Two unequal rooms joined by three doors

The hard box 0 < x < 13, 0 < y < 11 has a thin hard wall at x = 10, open for 0 < y < 2, 3 < y < 4 and 7 < y < 11. Bound the lowest levels of the continuum −∇².

Bounds, including those on the lowest level's shift, are rounded outwards (lower ones down, upper ones up). Gaps, percentages and the shift come from the printed numbers.

Without the wall, the first levels are 290π²/20449 = 0.1400 and 653π²/20449 = 0.3152. With the doors shut, the first is 221π²/12100 = 0.180263. At energy E, the mode sin qy with q = mπ/11 has κ = √(q² − E), and with unit value at the wall and zero at both ends, its slope drops there by D = κ(coth 10κ + coth 3κ).

Weinstein's method lowers the levels by relaxing ψ = 0 on the wall to the single condition ∫gψ dy = 0. Take g = 5 on (2, 2.25), 3 on (2.25, 2.75), 7 on (2.75, 3), 7 on (4, 4.25), 4 on (4.25, 6.75) and 12 on (6.75, 7), so that G = ∫g sin qy dy = [5 cos(2q) − 2 cos(9q/4) + 4 cos(11q/4) − 7 cos(3q) + 7 cos(4q) − 3 cos(17q/4) + 8 cos(27q/4) − 12 cos(7q)]/q. At E = 0.175:

m | κ | D | G | G²/D ≤
1 | 0.305668i | −3.357 | 17.151 | −87.62
2 | 0.38893 | 0.8617 | 3.511 | 14.31
3 | 0.74773 | 1.5125 | −6.4522 | 27.53
4 | 1.063 | 2.130 | 2.230 | 2.34
5 | 1.365 | 2.731 | 1.759 | 1.14
6 | 1.662 | 3.324 | −4.492 | 6.08
7 | 1.955 | 3.910 | −1.425 | 0.52
8 | 2.246 | 4.492 | −1.502 | 0.51
9 | 2.536 | 5.072 | −3.697 | 2.70
10 | 2.825 | 5.650 | 3.250 | 1.87

The later terms add at most 15.70, for a total of at most −14.92. A negative total means that the constraint removes the one level below E, so λ₁ ≥ 0.175. From above, let ψ solve −∇²ψ = Eψ in each room. Across the doors it is piecewise linear, with 0 at the ends and 1 at 1, 2 at 1.5, 3 at 3.5, 5 at 7.5 and 6 at 9. Its transform is F = [−sin(q) + 6 sin(3q/2) − 4 sin(2q) − 6 sin(3q) + 12 sin(7q/2) − 6 sin(4q) − 10 sin(7q) + 28/3 sin(15q/2) + 11/3 sin(9q)]/q². At E = 0.177:

m | κ | D | F | F²D ≤
1 | 0.3089224i | −5.662 | 10.895 | −672.0
2 | 0.38635 | 0.8574 | −10.636 | 97.0
3 | 0.7464 | 1.5099 | 12.2206 | 225.5
4 | 1.062 | 2.128 | −3.869 | 31.9
5 | 1.3646 | 2.730 | −1.176 | 3.8
6 | 1.661 | 3.322 | 3.842 | 49.1
7 | 1.9544 | 3.909 | 0.005 | 0.1
8 | 2.2457 | 4.491 | 1.085 | 5.3
9 | 2.5357 | 5.071 | 1.642 | 13.7
10 | 2.825 | 5.650 | −1.374 | 10.7

The later terms add at most 135.6, for a total of at most −99.3. This has the sign of ∫|∇ψ|² − Eψ², so λ₁ ≤ 0.177. With several functions of each kind the sums become matrices, whose negative eigenvalues count the levels. The first row below starts afresh, with a constant g on each piece of wall and a single hat function in each door, and later rows subdivide these, most finely near the wall's tips.

functions g, ψ | λ₁ | λ₂ | λ₃ | λ₄ | λ₁'s gap/shift | time
2, 3 | 0.1752 to 0.1775 | 0.397 to 0.415 | 0.451 to 0.463 | 0.603 to 0.665 | 54% | 0.1 s
10, 9 | 0.17583 to 0.17625 | 0.4092 to 0.4108 | 0.4546 to 0.4567 | 0.6430 to 0.6498 | 9.9% | 0.2 s
20, 20 | 0.175954 to 0.176053 | 0.4096 to 0.4100 | 0.4552 to 0.4558 | 0.6446 to 0.6460 | 2.3% | 0.4 s
42, 44 | 0.1759947 to 0.1760045 | 0.4097 to 0.4099 | 0.4554 to 0.4555 | 0.6450 to 0.6453 | 0.23% | 0.9 s

The shift of λ₁ from the shut room is 0.004258 to 0.004269, and the table divides by the first. That is 11% of what removing the wall would give, with 64% of it open.